Which operators carry a lower bound: 4 electrons in 5 orbitals of lithium acetylide with its Li–C2–C3 angle at 125°

Lithium acetylide (C₂HLi, SMILES [Li]C#C, with its heavy atoms numbered from the left), with its Li–C2–C3 angle set to 125°. Bond lengths in Å: C2–C3 1.21; C3–H 1.06. We keep 4 electrons in 5 atom-centred combinations of RHF/6-31G orbitals, and freeze the other 12. They are 1 = sp(C3→H), 2 = s(H), 3 = p(C2), 4 = p(C3), 5 = p(Li).

Let a_p and b_p remove an up and a down electron from orbital p, and E_pq = a_p†a_q + b_p†b_q. Then H = Σ h_pq E_pq + ½ Σ (pq|rs) (E_pq E_rs − δ_qr E_ps) is defined by these rounded integrals, with h_pq = h_qp and (pq|rs) = (qp|rs) = (rs|pq). Any others are set to zero. That can drop small repulsion integrals, apart from their mean field, which we add to h. With that and the rounding, this H is only a model of the active space. Energies are in millihartree.
h11 = −1859, h22 = −1394, h33 = −1117, h44 = −1605, h55 = −574, h12 = −447, h13 = −4, h14 = −4, h15 = −34, h23 = 7, h24 = −6, h25 = −15, h34 = −148, h35 = −48, h45 = −25
(11|11) = 838, (11|22) = 515, (11|33) = 310, (11|44) = 629, (11|55) = 160, (22|22) = 840, (22|33) = 211, (22|44) = 386, (22|55) = 137, (33|33) = 630, (33|44) = 346, (33|55) = 195, (44|44) = 618, (44|55) = 169, (55|55) = 218
(12|12) = 12, (13|13) = 3, (14|14) = 83, (24|24) = 4, (34|34) = 6, (35|35) = 3, (45|45) = 2
(11|12) = −6, (11|13) = −2, (11|15) = 6, (11|23) = 2, (11|34) = −24, (11|35) = 5, (11|45) = −5, (22|12) = 10, (22|14) = 2, (22|15) = 4, (22|23) = 4, (22|24) = 4, (22|34) = −11, (22|35) = 3, (22|45) = 2, (33|12) = −6, (33|13) = 2, (33|14) = −2, (33|15) = 6, (33|25) = −2, (33|34) = −14, (33|35) = −2, (33|45) = 4, (44|12) = −13, (44|15) = 7, (44|34) = −13, (44|35) = 5, (44|45) = −2, (55|13) = −2, (55|14) = 9, (55|24) = 2, (55|25) = −2, (55|35) = 4, (55|45) = 3
(13|14) = −11, (14|15) = −2, (14|24) = 3, (14|35) = 2, (14|45) = 3

E₀ is the lowest energy of this finite-basis H for 4 electrons with total spin 0. ⟨H⟩ is linear in the moments γ_pq = ⟨E_pq⟩ and Γ(pq|rs) = ⟨E_pq E_rs⟩ − δ_qr γ_ps, the spin-free one- and two-electron reduced density matrices (RDMs). As H is real, we can take the state to be real, with γ_pq = γ_qp and Γ(pq|rs) = Γ(rs|pq) = Γ(qp|sr). Minimizing ⟨H⟩ over all values of the moments that meet a chosen set of necessary conditions is a semidefinite program, and gives a lower bound (the variational 2-RDM method, or bootstrap).

Our operators are the excitations E_pq, the triplet excitations M_pq = √6 b_p†a_q, the singlet pairs S_pq = b_q a_p + b_p a_q, the triplet pairs T_pq = √6 a_q a_p, the hole pairs S† and T†, and c_p = √2 a_p and c†. The square roots only clear fractions. Averaging a state over all directions of its spin leaves γ and Γ unchanged, so we always do so, for trial states too. Then γ and Γ determine the averages of our operators' products. Normal ordering gives
⟨E_pq†E_rs⟩ = δ_pr γ_qs + Γ(qp|rs)
⟨M_pq†M_rs⟩ = 3δ_pr γ_qs − Γ(qp|rs) − 2Γ(qs|rp)
⟨S_pq†S_rs⟩ = Γ(pr|qs) + Γ(ps|qr)
⟨T_pq†T_rs⟩ = Γ(pr|qs) − Γ(ps|qr)
For holes, add 2δ_pq w_rs + 2δ_rs w_pq − δ_ps w_rq − δ_rq w_ps to each Γ(pq|rs), where w = δ − γ.

The N-representability conditions that we impose are:
- Sum rules, two for the number of electrons and one for the total spin: Σ γ_pp = 4, Σ_r Γ(pq|rr) = 3γ_pq and Σ_r Γ(pr|rq) = 0.
- Box bounds: 0 ≤ γ_pp ≤ 2, 0 ≤ Γ(pp|qq) ≤ 4, and any other γ is within ±1 and Γ within ±2.
- ⟨A†A⟩ ≥ 0 for each single operator A above.
- The square O†O has ⟨O†O⟩ ≥ 0 for every real combination O of the operators in a chosen basis, so that their moment matrix ⟨A†B⟩ is positive semidefinite. It has a block for each type of operator, and the constant 1 counts as type E. Complete blocks give the P (S, T), Q (S†, T†) and G (E, M) conditions.

This H is small enough to diagonalize, so we do that first. To make a trial state, we take the main kets of the exact lowest state, and optimize and round their amplitudes. This trial state, which we don't normalize, gives an upper bound. In its kets, pq creates the singlet pair a_p†b_q† + a_q†b_p†, and pp creates a_p†b_p†.
ψ = 200|12 34⟩ + 195|11 34⟩ + 149|12 44⟩ + 141|11 44⟩ + 137|11 33⟩ + 136|22 34⟩ + 126|12 33⟩ + 111|22 44⟩ + 82|22 33⟩ + 44|11 45⟩ + 43|12 45⟩ + 41|11 35⟩ + 35|12 35⟩ + 27|22 45⟩ + 21|22 35⟩ + 13|14 23⟩ + 11|15 34⟩ + 10|15 44⟩ + 10|25 44⟩ + 9|25 34⟩ − 9|33 44⟩ + 6|11 55⟩ + 6|15 33⟩ + 5|25 33⟩ + 4|12 55⟩ − 3|11 22⟩ − 3|11 24⟩ + 3|14 25⟩ − 3|35 44⟩ − 2|13 44⟩ + 2|14 22⟩ − 2|14 55⟩
Its energy is U ≈ −4691.089, and its correlation energy, counted from the determinant of its most occupied natural orbitals, is 39. The orbitals hold 1.15, 0.85, 0.92, 1.03 and 0.05 electrons. By the gap we mean U minus the lower bound, and by a gain or loss a rise or fall of the lower bound. We also use E₀ to judge our progress and decide when to stop.

We start with all 111 operators in the basis. The bound is then −4693.064, and the gap is 1.975. Adding the T1 and T2 conditions as well, ⟨O†O + OO†⟩ ≥ 0 for every cubic O, would leave 0.232. The question is which of our operators the bound needs, if we let the gap grow to a limit of about 10.7. Choices are made before rounding, and ties or very near ties are broken arbitrarily. Gains, losses and computed bounds follow from the rounded gaps, so a very small gain or loss shows as zero. Moments, matrix entries, weights and other diagnostics are each rounded from unrounded values, so they can disagree in the last digits, or show as zero when small. Numbers are computed in floating point unless they are called proved. Proved bounds are rounded outwards, and the windows between them come from the printed numbers, as do percentages. By the minimizer we mean the optimal moments, taken near their analytic centre if they aren't unique.

Leaving aside the smallest blocks:
block | operators | gap without it | gap with no other block
E | 26 | 22.24 | 52.9
M | 25 | 5.31 | 59.3
S | 15 | 3.22 | 547
S† | 15 | 3.00 | 722
T | 10 | 2.205 | 1164
T† | 10 | 1.975 | 1209

The dual solution is a certificate: it writes ⟨H⟩ as the bound plus nonnegative terms, such as weighted squares. A term's slack is its value in ψ, so the slacks add up to the gap and show where the bound, or ψ, falls short. In a tight certificate, an operator's square can therefore have a large weight only if the operator nearly annihilates ψ. A certificate's split into squares isn't unique, so squares that we quote in different places can come from different splits.

These are some of the certificate's main squares:
weight | operator | slack
286 | E22 + 0.38 E12 − 0.31 E33 − 0.96 + … | 0.23
230 | E11 − 0.48 E12 + 0.48 E44 − 1.26 + … | 0.10
65 | S34 − 0.76 S44 − 0.66 S33 − 0.17 S11 + … | 0.06
58 | M12 − 0.61 M11 + 0.51 M22 − 0.44 M21 + … | 0.07
44 | S12† + 0.87 S11† + 0.39 S22† + 0.32 S44† + … | 0.05
41 | E25 + 0.76 E14 + 0.71 E23 − 0.64 E41 + … | 0.55
29 | M21 − 0.74 M44 + 0.65 M43 − 0.64 M33 + … | 0.20
13 | M35 + 0.78 M34 − 0.77 M33 + 0.53 M45 + … | 0.03
The operator E11 − 1.2 E12 takes an electron from the antibonding combination of sp(C3→H) and s(H), φ1 − 1.2φ2 (where φ_p is orbital p), which holds only 0.016 electrons. So its square averages to only 0.059 in ψ, against 1.7 for E11 alone.
The operator S34 − 1.1 S33 takes an electron from the antibonding combination of p(C3) and p(C2), φ4 − 1.1φ3, which holds only 0.06 electrons. So its square averages to only 0.10 in ψ, against 1.3 for S34 alone.
The operator M12 − 0.9 M11 takes an electron from the antibonding combination of s(H) and sp(C3→H), φ2 − 0.9φ1, which holds only 0.017 electrons. So its square averages to only 0.076 in ψ, against 0.84 for M12 alone.

We first remove the whole of blocks T†, c and c†, which leaves a gap of 1.975. We then try removing each operator in turn, and drop E55, M13, M14, M23, M24, M32, M41, M42, M55, S35†, S55†, T13, T14, T23 and T24, which add little. That leaves a gap of 2.024. From here we remove one operator at a time. Removing an operator is like adding an infinite ε to its diagonal entry in the moment matrix. As ε grows, the bound falls at the rate Z, the operator's diagonal entry in the certificate's Gram matrix. But Z shrinks as other operators take over, at first over the range r = −Z/(dZ/dε). So Zr is a rough guide to the loss. It is usually too low, and far too low if the others can't take over fully. One extra solve gives Z and r for every operator, from the interior-point solver's Hessian on the central path at a barrier weight of gap/200. The first time, we try every removal by solving again. After that we try the four with the least Zr, five at random, and those that lost least when last tried. We take the one that loses least, and the tables show it with a random sample of the others that we tried.

Next we remove these, with the gap after each: S23† → 2.031; S13† → 2.032; S25† → 2.034; S24† → 2.038; S14† → 2.039; M31 → 2.051; M51 → 2.064; S15† → 2.082; E51 → 2.100; M15 → 2.121; M25 → 2.135; E42 → 2.156.

With 64 operators left, the gap is 2.156. We try 9 removals, and show 7.
operator | Z | r | Zr | loss
E43 | 24 | 0.013 | 0.31 | 1.12
E52 | 1.1 | 0.13 | 0.14 | 0.283
M53 | 0.55 | 0.055 | 0.030 | 0.039
M54 | 0.61 | 0.076 | 0.046 | 0.035
S15 | 16 | 0.0015 | 0.024 | 0.034
S33† | 0.82 | 0.040 | 0.033 | 0.072
T15 | 4.9 | 0.0061 | 0.030 | 0.085
We remove S15, which takes a singlet pair from sp(C3→H) and p(Li). That makes E33 matter more: its loss rises from 0.316 to 0.540.
The new minimizer has Γ(22|22) = 0.272 (0.278 in ψ) and Γ(22|23) = −0.009 (−0.003 in ψ; coefficient 8 in ⟨H⟩, counting every term with this moment). For A = S15, B = S22, C = S11 and D = S23,
⟨A†A⟩ = Γ(11|55) + Γ(15|51) = 0.0373
⟨A†B⟩ = 2Γ(12|52) = 0.0424, ⟨B†B⟩ = 2Γ(22|22) = 0.5434
⟨A†C⟩ = 2Γ(11|15) = 0.0640, ⟨B†C⟩ = 2Γ(12|12) = 0.7894, ⟨C†C⟩ = 2Γ(11|11) = 1.1506
⟨A†D⟩ = Γ(12|53) + Γ(13|52) = 0.1052, ⟨B†D⟩ = 2Γ(22|23) = −0.0180, ⟨C†D⟩ = 2Γ(12|13) = −0.0073, ⟨D†D⟩ = Γ(22|33) + Γ(23|32) = 0.338
So O = A − 0.8B + 0.5C − 0.34D has ⟨O†O⟩ = −0.0024, against 0.0033 in ψ.

Next we remove these, with the gap after each: M54 → 2.217; M53 → 2.246; S45† → 2.298.

With 60 operators left, the gap is 2.298. We try 13 removals, and show 9.
operator | Z | r | Zr | loss
E31 | 3.0 | 0.021 | 0.063 | 0.094
E45 | 23 | 0.0021 | 0.048 | 0.585
E52 | 1.0 | 0.14 | 0.14 | 0.269
M44 | 12 | 0.019 | 0.23 | 0.332
M45 | 5.5 | 0.0047 | 0.026 | 0.075
M52 | 0.10 | 0.73 | 0.073 | 0.103
S33† | 1.1 | 0.058 | 0.064 | 0.233
T15 | 4.3 | 0.011 | 0.047 | 0.084
T35 | 22 | 0.0024 | 0.053 | 0.095
We remove M45, which moves an electron from p(Li) to p(C3) and flips its spin.
The new minimizer has Γ(12|54) = 0.243 (0.231 in ψ; coefficient 0 in ⟨H⟩) and Γ(14|51) = −0.137 (−0.132 in ψ; coefficient −4 in ⟨H⟩). For A = M12, B = M45, C = M11 and D = M35,
⟨A†A⟩ = 3γ22 − 2Γ(11|22) − Γ(12|21) = 0.821
⟨A†B⟩ = −Γ(12|54) − 2Γ(14|52) = −0.0240, ⟨B†B⟩ = 3γ55 − 2Γ(44|55) − Γ(45|54) = 0.075
⟨A†C⟩ = 3γ12 − 3Γ(11|12) = 1.1855, ⟨B†C⟩ = −Γ(11|45) − 2Γ(14|51) = 0.0010, ⟨C†C⟩ = 3γ11 − 3Γ(11|11) = 1.724
⟨A†D⟩ = −Γ(12|53) − 2Γ(13|52) = 0.0037, ⟨B†D⟩ = −2Γ(34|55) − Γ(35|54) = −0.084, ⟨C†D⟩ = −Γ(11|35) − 2Γ(13|51) = −0.018, ⟨D†D⟩ = 3γ55 − 2Γ(33|55) − Γ(35|53) = 0.098
So O = A + 0.9B − 0.7C + 0.6D has ⟨O†O⟩ = −0.014, against 0.0051 in ψ.

Next we remove T15, which leaves a gap of 2.469.

With 58 operators left, the gap is 2.469. We try 11 removals, and show 6.
operator | Z | r | Zr | loss
E15 | 56 | 0.0094 | 0.53 | 24.92
E31 | 3.1 | 0.020 | 0.062 | 0.111
M33 | 6.6 | 0.0087 | 0.057 | 0.196
M35 | 3.5 | 0.013 | 0.046 | 0.120
S11† | 20 | 0.011 | 0.22 | 0.59
T45 | 20 | 0.0027 | 0.054 | 0.088
We remove T45, which takes a triplet pair from p(C3) and p(Li).
The new minimizer has Γ(15|24) = 0.011 (0.003 in ψ; coefficient 0 in ⟨H⟩), Γ(12|21) = 0.572 (0.565 in ψ; coefficient 12 in ⟨H⟩), Γ(14|25) = 0.0002 (0.0033 in ψ; coefficient 0 in ⟨H⟩), Γ(11|22) = 0.573, Γ(44|55) = 0.033 and Γ(45|54) = 0.026. For O = T12 + 0.7 T45,
⟨O†O⟩ = [Γ(11|22) − Γ(12|21)] + 0.49[Γ(44|55) − Γ(45|54)] + 1.4[Γ(14|25) − Γ(15|24)] = 0.0010 + 0.0034 − 0.0151 = −0.0107, against 0.0059 in ψ.

Next we remove M35, which leaves a gap of 2.651.

With 56 operators left, the gap is 2.651. We try 12 removals, and show 7.
operator | Z | r | Zr | loss
M12 | 59 | 0.012 | 0.71 | 0.76
M52 | 0.14 | 0.79 | 0.11 | 0.147
S11 | 18 | 0.0071 | 0.13 | 2.31
S12 | 13 | 0.0031 | 0.040 | 3.01
S35 | 55 | 0.0017 | 0.094 | 0.156
T12 | 115 | 0.0026 | 0.30 | 0.63
T35 | 15 | 0.0030 | 0.045 | 0.052
We remove T35, which takes a triplet pair from p(C2) and p(Li).
The new minimizer has Γ(34|53) = 0.126 (0.116 in ψ; coefficient 0 in ⟨H⟩) and Γ(24|53) = 0.011 (0.001 in ψ; coefficient 0 in ⟨H⟩). For A = T34, B = T35 and C = T25,
⟨A†A⟩ = Γ(33|44) − Γ(34|43) = 0.003
⟨A†B⟩ = Γ(33|45) − Γ(34|53) = −0.0030, ⟨B†B⟩ = Γ(33|55) − Γ(35|53) = 0.002
⟨A†C⟩ = Γ(23|54) − Γ(24|53) = −0.014, ⟨B†C⟩ = Γ(23|55) − Γ(25|53) = −0.013, ⟨C†C⟩ = Γ(22|55) − Γ(25|52) = 0.066
So O = A + B + 0.4C has ⟨O†O⟩ = −0.012, against 0.0051 in ψ.

With 55 operators left, the gap is 2.703. We try 12 removals, and show 7.
operator | Z | r | Zr | loss
E15 | 71 | 0.014 | 1.0 | 24.97
E41 | 8.4 | 0.028 | 0.24 | 0.66
M52 | 0.14 | 0.77 | 0.11 | 0.138
S11 | 17 | 0.0077 | 0.13 | 2.30
S33† | 1.0 | 0.035 | 0.035 | 0.136
T25 | 0.71 | 0.061 | 0.043 | 0.078
T34 | 12 | 0.0044 | 0.053 | 0.53
We remove T25, which takes a triplet pair from s(H) and p(Li). That makes the constant matter more: its loss rises from 1.23 to 1.63.
The new minimizer has Γ(12|21) = 0.573 (0.565 in ψ; coefficient 12 in ⟨H⟩) and Γ(15|22) = 0.035 (0.028 in ψ; coefficient 8 in ⟨H⟩). For A = T12 and B = T25,
⟨A†A⟩ = Γ(11|22) − Γ(12|21) = 0.0001
⟨A†B⟩ = Γ(12|25) − Γ(15|22) = −0.0124, ⟨B†B⟩ = Γ(22|55) − Γ(25|52) = 0.066
So O = A + 0.2B has ⟨O†O⟩ = −0.0022, against 0.0042 in ψ.

Next we remove these, with the gap after each: E24 → 2.889; S45 → 3.01; S25 → 3.19.

With 51 operators left, the gap is 3.19. We try 14 removals, and show 9.
operator | Z | r | Zr | loss
1 | 1359 | 0.00040 | 0.54 | 12.24
E31 | 3.3 | 0.027 | 0.089 | 0.20
E52 | 1.4 | 0.25 | 0.35 | 0.83
M21 | 41 | 0.031 | 1.3 | 2.15
S13 | 16 | 0.045 | 0.72 | 2.02
S24 | 24 | 0.034 | 0.82 | 18.20
S33† | 1.7 | 0.025 | 0.043 | 0.23
S34† | 4.6 | 0.014 | 0.064 | 0.60
T34 | 7.8 | 0.011 | 0.086 | 1.00
We remove E31, which moves an electron from sp(C3→H) to p(C2).
The new minimizer has Γ(13|25) = −0.04 (0.00 in ψ; coefficient 0 in ⟨H⟩) and Γ(13|15) = −0.017 (−0.002 in ψ; coefficient 0 in ⟨H⟩). For A = E25, B = E32, C = E15 and D = E31,
⟨A†A⟩ = γ55 + Γ(25|52) = 0.034
⟨A†B⟩ = Γ(23|25) = −0.012, ⟨B†B⟩ = γ22 + Γ(23|32) = 0.422
⟨A†C⟩ = Γ(15|52) = −0.024, ⟨B†C⟩ = Γ(15|23) = −0.002, ⟨C†C⟩ = γ55 + Γ(15|51) = 0.031
⟨A†D⟩ = Γ(13|25) = −0.037, ⟨B†D⟩ = γ12 + Γ(13|32) = 0.517, ⟨C†D⟩ = Γ(13|15) = −0.017, ⟨D†D⟩ = γ11 + Γ(13|31) = 0.656
So O = A − B + 0.9C + 0.9D has ⟨O†O⟩ = −0.028, against 0.038 in ψ.

With 50 operators left, the gap is 3.39. We try 16 removals, and show 8.
operator | Z | r | Zr | loss
E22 | 372 | 0.0055 | 2.0 | 10.56
E53 | 3.3 | 0.14 | 0.46 | 0.80
E54 | 1.7 | 0.095 | 0.16 | 0.42
M22 | 56 | 0.0080 | 0.45 | 0.74
S12 | 13 | 0.0073 | 0.095 | 11.89
S55 | 62 | 0.0039 | 0.24 | 0.37
S12† | 49 | 0.010 | 0.49 | 3.72
S33† | 2.4 | 0.035 | 0.084 | 0.61
We remove S55, which takes a singlet pair from p(Li).
The new minimizer has Γ(15|45) = 0.075 (0.00 in ψ; coefficient 0 in ⟨H⟩), Γ(11|44) = 1.15, Γ(12|44) = 0.99, Γ(14|41) = −0.62, Γ(14|42) = −0.49, Γ(22|44) = 0.88, Γ(24|42) = −0.39, Γ(25|45) = −0.010 and Γ(55|55) = 0. For O = S55 − 0.7 S14 + 0.6 S24,
⟨O†O⟩ = 2Γ(55|55) + 0.49[Γ(11|44) + Γ(14|41)] + 0.36[Γ(22|44) + Γ(24|42)] − 2.8Γ(15|45) + 2.4Γ(25|45) − 0.84[Γ(12|44) + Γ(14|42)] = 0.00 + 0.26 + 0.18 − 0.21 − 0.02 − 0.42 = −0.21, against 0.016 in ψ.

Next we remove M52, which leaves a gap of 4.32.

With 48 operators left, the gap is 4.32. We try 11 removals, and show 6.
operator | Z | r | Zr | loss
M22 | 35 | 0.010 | 0.35 | 0.74
M33 | 13 | 0.033 | 0.43 | 1.27
S22† | 7.2 | 0.014 | 0.10 | 0.73
S33† | 1.5 | 0.055 | 0.083 | 0.52
S34† | 4.5 | 0.035 | 0.16 | 1.37
T34 | 11 | 0.0061 | 0.067 | 1.06
We remove S33†, which puts a singlet pair into p(C2).
The new minimizer has Γ(13|13) = −0.038 (−0.007 in ψ; coefficient 3 in ⟨H⟩) and Γ(13|23) = −0.020 (−0.005 in ψ; coefficient 0 in ⟨H⟩). For A = S11†, B = S12†, C = S33† and D = S34†,
⟨A†A⟩ = 4 − 4γ11 + 2Γ(11|11) = 0.558
⟨A†B⟩ = −2γ12 + 2Γ(11|12) = −0.792, ⟨B†B⟩ = 2 − γ11 − γ22 + Γ(11|22) + Γ(12|21) = 1.146
⟨A†C⟩ = 2Γ(13|13) = −0.077, ⟨B†C⟩ = 2Γ(13|23) = −0.040, ⟨C†C⟩ = 4 − 4γ33 + 2Γ(33|33) = 0.851
⟨A†D⟩ = 2Γ(13|14) = 0.009, ⟨B†D⟩ = Γ(13|24) + Γ(14|23) = 0.066, ⟨C†D⟩ = −2γ34 + 2Γ(33|34) = −1.007, ⟨D†D⟩ = 2 − γ33 − γ44 + Γ(33|44) + Γ(34|43) = 1.32
So O = A + 0.7B + 0.6C + 0.4D has ⟨O†O⟩ = −0.037, against 0.036 in ψ.

With 47 operators left, the gap is 4.84. We try 10 removals, and show 7.
operator | Z | r | Zr | loss
E11 | 343 | 0.0094 | 3.2 | 64.5
E21 | 47 | 0.034 | 1.6 | 5.73
M22 | 35 | 0.0090 | 0.32 | 0.63
S11 | 15 | 0.0084 | 0.13 | 9.60
S22† | 4.6 | 0.013 | 0.060 | 0.23
S44† | 4.4 | 0.16 | 0.70 | 4.20
T34 | 7.7 | 0.0066 | 0.051 | 0.82
We remove S22†, which puts a singlet pair into s(H).
The new minimizer has Γ(24|24) = −0.037 (−0.006 in ψ; coefficient 4 in ⟨H⟩) and Γ(14|24) = −0.016 (−0.004 in ψ; coefficient 6 in ⟨H⟩). For A = S12†, B = S22†, C = S44† and D = S34†,
⟨A†A⟩ = 2 − γ11 − γ22 + Γ(11|22) + Γ(12|21) = 1.145
⟨A†B⟩ = −2γ12 + 2Γ(12|22) = −1.149, ⟨B†B⟩ = 4 − 4γ22 + 2Γ(22|22) = 1.164
⟨A†C⟩ = 2Γ(14|24) = −0.032, ⟨B†C⟩ = 2Γ(24|24) = −0.074, ⟨C†C⟩ = 4 − 4γ44 + 2Γ(44|44) = 0.646
⟨A†D⟩ = Γ(13|24) + Γ(14|23) = 0.063, ⟨B†D⟩ = 2Γ(23|24) = −0.025, ⟨C†D⟩ = −2γ34 + 2Γ(34|44) = −0.875, ⟨D†D⟩ = 2 − γ33 − γ44 + Γ(33|44) + Γ(34|43) = 1.31
So O = A + B + 0.8C + 0.5D has ⟨O†O⟩ = −0.080, against 0.036 in ψ.

With 46 operators left, the gap is 5.07. We try 9 removals, and show 6.
operator | Z | r | Zr | loss
E21 | 41 | 0.042 | 1.7 | 5.99
E43 | 25 | 0.082 | 2.1 | 5.96
S11 | 11 | 0.011 | 0.12 | 11.57
S33 | 41 | 0.029 | 1.2 | 8.21
T12 | 54 | 0.0012 | 0.065 | 0.77
T34 | 7.2 | 0.0057 | 0.041 | 0.77
We remove T12, which takes a triplet pair from sp(C3→H) and s(H).
The new minimizer has Γ(13|24) = 0.098 (0.01 in ψ; coefficient 0 in ⟨H⟩), Γ(11|22) = 0.57, Γ(12|21) = 0.57, Γ(14|23) = 0.019, Γ(33|44) = 0.63 and Γ(34|43) = 0.62. For O = T12 − T34,
⟨O†O⟩ = [Γ(11|22) − Γ(12|21)] + [Γ(33|44) − Γ(34|43)] − 2[Γ(13|24) − Γ(14|23)] = 0.000 + 0.010 − 0.158 = −0.148, against 0.002 in ψ.

Next we remove T34, which leaves a gap of 5.84.

With 44 operators left, the gap is 5.84. We try 11 removals, and show 7.
operator | Z | r | Zr | loss
E14 | 29 | 0.037 | 1.1 | 12.84
E52 | 1.2 | 0.32 | 0.38 | 0.87
M21 | 45 | 0.028 | 1.3 | 2.82
M34 | 8.4 | 0.022 | 0.18 | 1.14
S22 | 30 | 0.0050 | 0.15 | 8.20
S34 | 66 | 0.065 | 4.3 | 11.18
S34† | 0.37 | 0.19 | 0.070 | 0.15
We remove S34†, which puts a singlet pair into p(C2) and p(C3).

With 43 operators left, the gap is 5.99. We try 10 removals, and show 8.
operator | Z | r | Zr | loss
E32 | 5.8 | 0.025 | 0.15 | 0.57
E34 | 23 | 0.078 | 1.8 | 3.07
E41 | 5.0 | 0.031 | 0.16 | 8.60
E52 | 1.0 | 0.31 | 0.31 | 0.72
M11 | 66 | 0.026 | 1.7 | 1.86
M22 | 27 | 0.013 | 0.35 | 0.62
M34 | 7.7 | 0.023 | 0.18 | 1.20
S22 | 27 | 0.0052 | 0.14 | 8.15
We remove E32, which moves an electron from s(H) to p(C2).

With 42 operators left, the gap is 6.56. We try 10 removals, and show 5.
operator | Z | r | Zr | loss
E35 | 20 | 0.016 | 0.32 | 7.95
E54 | 2.4 | 0.14 | 0.34 | 4.61
M22 | 25 | 0.014 | 0.35 | 0.64
M33 | 7.5 | 0.052 | 0.39 | 1.10
S35 | 58 | 0.027 | 1.6 | 2.17
We remove M22, which flips the spin in s(H).

With 41 operators left, the gap is 7.20. We try 13 removals, and show 9.
operator | Z | r | Zr | loss
E21 | 44 | 0.065 | 2.9 | 7.75
E33 | 156 | 0.031 | 4.8 | 15.28
E52 | 1.3 | 0.70 | 0.91 | 1.82
E53 | 3.0 | 0.17 | 0.51 | 7.38
M33 | 2.6 | 0.049 | 0.13 | 0.50
M34 | 2.0 | 0.036 | 0.072 | 0.58
M43 | 33 | 0.11 | 3.6 | 3.04
M44 | 24 | 0.15 | 3.6 | 4.36
S44 | 59 | 0.082 | 4.8 | 25.5
We remove M33, which flips the spin in p(C2).

With 40 operators left, the gap is 7.70. We try 14 removals, and show 5.
operator | Z | r | Zr | loss
E13 | 26 | 0.045 | 1.2 | 5.27
E25 | 53 | 0.054 | 2.9 | 10.17
M34 | 1.9 | 0.20 | 0.38 | 0.84
M44 | 25 | 0.16 | 4.0 | 6.11
S44† | 1.6 | 1.7 | 2.7 | 23.3
We remove M34, which moves an electron from p(C3) to p(C2) and flips its spin.

Every removal that we try now would take the gap past our limit, so we stop. A check of all the removals shows that the cheapest, of E52, would raise it to 10.76. We end with these 39 operators, for which the bound is −4699.63 and the gap is 8.54:
Block E: all but E24, E31, E32, E42, E51 and E55
Block M: M11, M12, M21, M43, M44
Block S: all but S15, S25, S45 and S55
Block S†: S11†, S12†, S44†

Losses don't add. Two operators that can stand in for each other lose more together than the sum, and two that need each other lose less. We try a random 40 of the 496 pairs that share an orbital or a block. These are the three that lose most relative to the sum, the two that lose least, and two more at random:
A | B | without A | without B | without both
E12 | M21 | 9.33 | 5.57 | 80.4
E12 | S12 | 9.33 | 21.5 | 75.7
E13 | S33 | 5.11 | 17.34 | 20.38
E41 | M11 | 8.78 | 10.24 | 19.35
E41 | S11† | 8.78 | 23.2 | 35.6
M11 | S14 | 10.24 | 9.26 | 31.3
S11† | S44† | 23.2 | 23.3 | 23.3

The sum-of-squares certificate for the conditions that we chose, rounded to rational numbers and verified in exact arithmetic, proves E₀ ≥ −4699.64. These are some of its main squares:
weight | operator | slack
339 | E11 + 0.38 E44 − 0.34 E12 − 1.66 + … | 0.3
240 | E22 + 0.51 E12 − 0.34 E21 − 0.86 + … | 0.3
179 | E33 + 0.32 E43 − 0.27 E34 − 1.27 + … | 0.5
96 | M11 − 0.63 M12 + 0.56 M21 − 0.06 M43 + … | 0.7
61 | S44 − 0.86 S34 + 0.21 S33 + 0.16 S11 + … | 0.4
42 | S12 − 0.89 S11 − 0.14 S22 − 0.1 S34 + … | 0.5
The operator E22 − 0.9 E21 takes an electron from the antibonding combination of s(H) and sp(C3→H), φ2 − 0.9φ1, which holds only 0.017 electrons. So its square averages to only 0.053 in ψ, against 1.1 for E22 alone.

With the trial state, we have proved −4699.64 ≤ E₀ ≤ −4691.08, a window of 8.56, or 22% of ψ's correlation energy. Our earlier diagonalization gave E₀ ≈ −4691.32, so the lower bound is off by 8.32 and the upper by 0.24.